A quantum dot of 15 unit cubes in two layers

Layer 1:
A B · ·
C D E ·
F G H I

Layer 2:
· J · ·
· K L ·
M N O ·

Layers are stacked along z, with x to the right and y up the page. Bound the lowest eigenvalue λ of the continuum −∇² in the union of A to O, with ψ = 0 on its surface. Is the seven-point finite-difference eigenvalue a bound here?

Bounds are rounded outwards (lower ones down, upper ones up). Gaps come from the printed bounds.

Enlarging the dot lowers λ, so the enclosing 4×3×2 box gives λ ≥ π²(1/16 + 1/9 + 1/4) ≥ 4.180. The ball of the same volume 15, with a radius just under 1.5300, lies lower too (Faber–Krahn), so λ ≥ π²/1.5300² ≥ 4.216. Along a wall-to-wall chord of length ℓ, the kinetic energy is at least π²/ℓ² per unit probability. Summed over the axis-parallel chords through a point, 1/ℓ² is 1/16 + 1/9 + 1/4 = 61/144 in F and G; 1/9 + 1/9 + 1/4 = 17/36 in D and N; 1/16 + 1/4 + 1/4 = 9/16 in H; 1/9 + 1/4 + 1/4 = 11/18 in B, E, K and O; 1/4 + 1/4 + 1/4 = 3/4 in L; 1/9 + 1/9 + 1 = 11/9 in C; and no less in A, I, J and M. So λ ≥ 61π²/144 ≥ 4.180.

A plane section, which costs at least its own lowest level (certified separately), can replace two of the chords. Each cube then pays for its section and for the chord normal to it.

normal | sections and their lower bounds | a cheapest cube | λ ≥
x | BDGJKN 3.56; EHLO 4.93; ACFM 9.35; I 19.73 | G: 3.56 + π²/16 | 4.17
y | FGHIMNO 3.49; CDEKL 4.69; ABJ 9.58 | F: 3.49 + π²/9 | 4.58
z | ABCDEFGHI 2.69; JKLMNO 4.47 | B: 2.69 + π²/4 | 5.15

The inscribed 2×2×2 box DEGHKLNO gives λ ≤ 3π²/4 ≤ 7.403. A better trial state mixes the normalized ground states of four boxes, each extended by zero: u₁ on DEGHKLNO (2×2×2, level 7.403), u₂ on ABCDFG (2×3×1, level 13.44), u₃ on BDGJKN (1×3×2, level 13.44) and u₄ on FGHMNO (3×1×2, level 13.44). Where they overlap, (∫uᵢuⱼ, ∫∇uᵢ·∇uⱼ) is (0.154, 0.170) for u₁u₂; (0.486, 2.94) for u₁u₃ and u₁u₄; (0.360, 2.18) for u₂u₃; (0.174, 0.812) for u₂u₄; (0.256, 1.20) for u₃u₄. These are rounded to the safe side, and ψ = 10u₁ + 2u₂ + u₃ + u₄ has ∫ψ² ≥ 134.248 and ∫|∇ψ|² ≤ 959.708, so λ ≤ 7.149.

Hersch's method gives each shared face its own number p, and adds p∫ψ² over that face to the energy on one side and −p∫ψ² on the other, which changes nothing in total. Each cube then separates into intervals with these Robin coefficients at their ends (∞ at walls), and λ is at least the lowest cube's level. The table gives each interval's two coefficients and its ground state, with rounded constants and coordinates measured within the cube, and adds up the exact levels, each rounded down.

cube | x ends: ground state | y | z | level ≥
A | (∞, −2.1): sinh(2.03x) | (−0.8, ∞): sin(0.759(1−y)) | (∞, ∞): sin(πz) | −4.12 + 0.57 + 9.86 = 6.31
B | (2.1, ∞): sin(2.31(1−x)) | (−1.8, ∞): sinh(1.68(1−y)) | (∞, 0.8): sin(1.96z) | 5.33 − 2.82 + 3.83 = 6.34
C | (∞, −1.9): sinh(1.80x) | (−0.5, 0.8): sinh(0.302(1−y) + 0.40) | (∞, ∞): sin(πz) | −3.24 − 0.10 + 9.86 = 6.52
D | (1.9, 0.5): cos(1.32x − 0.96) | (0.1, 1.8): sin(1.11(1−y) + 0.55) | (∞, 0.4): sin(1.79z) | 1.75 + 1.22 + 3.20 = 6.17
E | (−0.5, ∞): sin(1.17(1−x)) | (0, ∞): cos(πy/2) | (∞, 0): sin(πz/2) | 1.35 + 2.46 + 2.46 = 6.27
F | (∞, −1.3): sinh(0.978x) | (∞, 0.5): sin(1.84y) | (∞, 0.9): sin(1.99z) | −0.96 + 3.37 + 3.97 = 6.38
G | (1.3, 0.3): cos(1.12x − 0.86) | (∞, −0.1): sin(1.50y) | (∞, 0.1): sin(1.63z) | 1.25 + 2.26 + 2.66 = 6.17
H | (−0.3, 3.6): sin(1.01(1−x) + 0.27) | (∞, 0): sin(πy/2) | (∞, 0.2): sin(1.69z) | 1.01 + 2.46 + 2.85 = 6.32
I | (−3.6, ∞): sinh(3.59(1−x)) | (∞, ∞): sin(πy) | (∞, ∞): sin(πz) | −12.93 + 9.86 + 9.86 = 6.79
J | (∞, ∞): sin(πx) | (−2.1, ∞): sinh(2.03(1−y)) | (−0.8, ∞): sin(0.759(1−z)) | 9.86 − 4.12 + 0.57 = 6.31
K | (∞, 0.6): sin(1.88x) | (−0.1, 2.1): sin(1.02(1−y) + 0.45) | (−0.4, ∞): sin(1.26(1−z)) | 3.53 + 1.04 + 1.59 = 6.16
L | (−0.6, ∞): sin(1.05(1−x)) | (0.2, ∞): sin(1.69(1−y)) | (0, ∞): cos(πz/2) | 1.10 + 2.85 + 2.46 = 6.41
M | (∞, −2): sinh(1.92x) | (∞, ∞): sin(πy) | (−0.9, ∞): sin(0.542(1−z)) | −3.67 + 9.86 + 0.29 = 6.48
N | (2, 0.1): sin(1.14x + 0.52) | (∞, 0.1): sin(1.63y) | (−0.1, ∞): sin(1.50(1−z)) | 1.29 + 2.66 + 2.26 = 6.21
O | (−0.1, ∞): sin(1.50(1−x)) | (∞, −0.2): sin(1.43y) | (−0.2, ∞): sin(1.43(1−z)) | 2.26 + 2.05 + 2.05 = 6.36

Hence λ ≥ 6.16, set by K, which beats the planes' 5.15. Subdividing tightens this. Each row below uses the optimal p on its grid for the lower bound, and Rayleigh–Ritz with piecewise triquadratic functions for the upper one. Graded parts grow as 1:3:5 from both ends.

parts per side | numbers p | functions | lower | upper | gap/upper | time
1 | 23 | 49 | 6.26 | 6.77 | 7.5% | 20 ms
2 equal | 272 | 643 | 6.39 | 6.67 | 4.2% | 80 ms
4 equal | 2528 | 6343 | 6.50 | 6.64 | 2.1% | 1.2 s
4 graded | 2528 | 6343 | 6.540 | 6.627 | 1.3% | 1.2 s
6 graded | 8928 | 22859 | 6.577 | 6.622 | 0.68% | 11 s

On a box, the seven-point Laplacian always underestimates λ. On this region it gives, in floating point:

spacing | inner points | eigenvalue | verdict
1/2 | 49 | 6.638 | too high
1/3 | 233 | 6.694 | too high
1/4 | 643 | 6.693 | too high
1/6 | 2501 | 6.677 | too high
1/8 | 6343 | 6.664 | too high

So it is not a lower bound here.